Bounds on the spin states of a triangle of two-orbital ions with seven electrons

The cluster has six orbitals and seven electrons, with model parameters in eV:
- ions A, B and C: orbitals a and b at ε = 0, with b raised by 0.5; U = 4, J = 0.8
Each atom has Σ εᵢnᵢ + U Σ nᵢ↑nᵢ↓, plus Kanamori's (U − 5J/2)nᵢnⱼ − 2J Sᵢ·Sⱼ + J(c†ᵢ↑c†ᵢ↓cⱼ↓cⱼ↑ + h.c.) for each pair of its orbitals. The hopping −t Σσ (c†ᵢσ cⱼσ + h.c.) has t = 0.4 for A(a)–B(a), B(a)–C(a) and A(a)–C(a).

E(S) is this finite model's lowest energy with total spin S, measured from 12.7 eV, the rounded minimum without hopping. Which spin is lowest, and how much of the Hilbert space does a proof need?

Bounds are rounded outwards (lower ones down, upper ones up, after a tiny safety margin that can shift even round values). Unless stated otherwise, differences and percentages come from the printed numbers, and those marked ≤ are rounded up.

Write n(s) for an atom with n electrons and spin s. The atomic multiplets used below are
- A, B and C: 1(1/2) at 0.5; 2(1) at 2.1; 2(0) at 3.7; 3(1/2) at 8.5

Sort the states of spin S into classes by the multiplet on each atom, merging classes that differ by a symmetry of the bond pattern. If a state's parts have lengths xₖ, then ⟨H⟩ ≥ Σ fₖxₖ² − 2Σ τₖₗxₖxₗ, where fₖ is class k's atomic energy and τₖₗ, for l < k, is the norm of the hopping between two classes. So this comparison matrix's lowest eigenvalue bounds E(S) from below. H also conserves the parity of the electron count in each of {A(a), B(a), C(a)}, A(b), B(b) and C(b), so each parity sector can have its own matrix, and E(S) is at least the least of their bounds. Numerically a lowest state lies in (even, odd, odd, odd) for S = 1/2, 3/2 and 5/2. There the matrix has four classes for S = 1/2, three classes for S = 3/2 and one class for S = 5/2. Hopping within a class lowers f by the amount shown.

class | A B C | f | τ to earlier rows, S = 1/2 | τ to earlier rows, S = 3/2 | τ to earlier rows, S = 5/2 | x² at the bound, S = 5/2 | true weight
1 | 3(1/2) 2(1) 2(1) | 0 | 0.400 within | 0.600 within | 0.800 within | 1.000 | 1.000
2 | 3(1/2) 2(1) 2(0) | 1.6 | 0.400 to 1, 0.346 within | 0.447 to 1, 0.600 within | no such state | – | –
3 | 3(1/2) 2(0) 2(0) | 3.2 | 0.490 to 2, 0.400 within | no such state | no such state | – | –
4 | 3(1/2) 3(1/2) 1(1/2) | 4.8 | 0.900 to 1, 0.632 to 2, 0.447 to 3 | 0.800 to 1, 0.800 to 2 | no such state | – | –

With their entries unrounded, the matrices' lowest eigenvalues are at least −0.6970, −0.8889 and −0.8001. Next, keep all states below a cut in f. Alone they give an upper bound. Keeping their coupling to the rest, whose own block is replaced by floors from its comparison matrix, gives a lower bound. For S = 5/2 the cuts keep 6, 6 and 6 of 6 states. The last row is a verified diagonalization, and the others took 0.5 s in all.

method | E(1/2) | E(3/2) | E(5/2)
classes by charge alone | ≥ −0.828 | ≥ −0.974 | ≥ −0.801
classes by multiplet | ≥ −0.697 | ≥ −0.889 | ≥ −0.801
classes by multiplet and parity | ≥ −0.697 | ≥ −0.889 | ≥ −0.801
cut at 1 eV | [−0.604, −0.399] | [−0.708, −0.599] | [−0.801, −0.799]
cut at 3 eV | [−0.501, −0.464] | [−0.661, −0.647] | [−0.801, −0.799]
cut at 6 eV | [−0.499, −0.498] | [−0.661, −0.660] | [−0.801, −0.799]
all states | [−0.4985, −0.4984] | [−0.6607, −0.6606] | [−0.8001, −0.7999]

For S = 5/2 the multiplet bound in the sector shown is tight to 10⁻⁶ eV before rounding. The ground state is a sextet, and the quartet is 139.2 to 139.5 meV higher. Given its upper bound, the rows down to the cut at 1 eV already exclude the other spins shown. Comparing the bounds by multiplet and parity with each other would wrongly favour S = 3/2.

With every hopping scaled, the bound by multiplet and parity and a numerical eigenvector give these brackets.

factor | E(1/2) | E(3/2) | E(5/2) | width/|E(5/2)|
0.25 | [−0.118, −0.107] | [−0.167, −0.154] | [−0.20001, −0.19999] | ≤0.02%
0.5 | [−0.272, −0.227] | [−0.371, −0.317] | [−0.40001, −0.39999] | ≤0.01%
1.5 | [−1.262, −0.801] | [−1.531, −1.019] | [−1.20001, −1.19999] | ≤0.01%
2 | [−1.930, −1.126] | [−2.254, −1.388] | [−1.60001, −1.59999] | ≤0.01%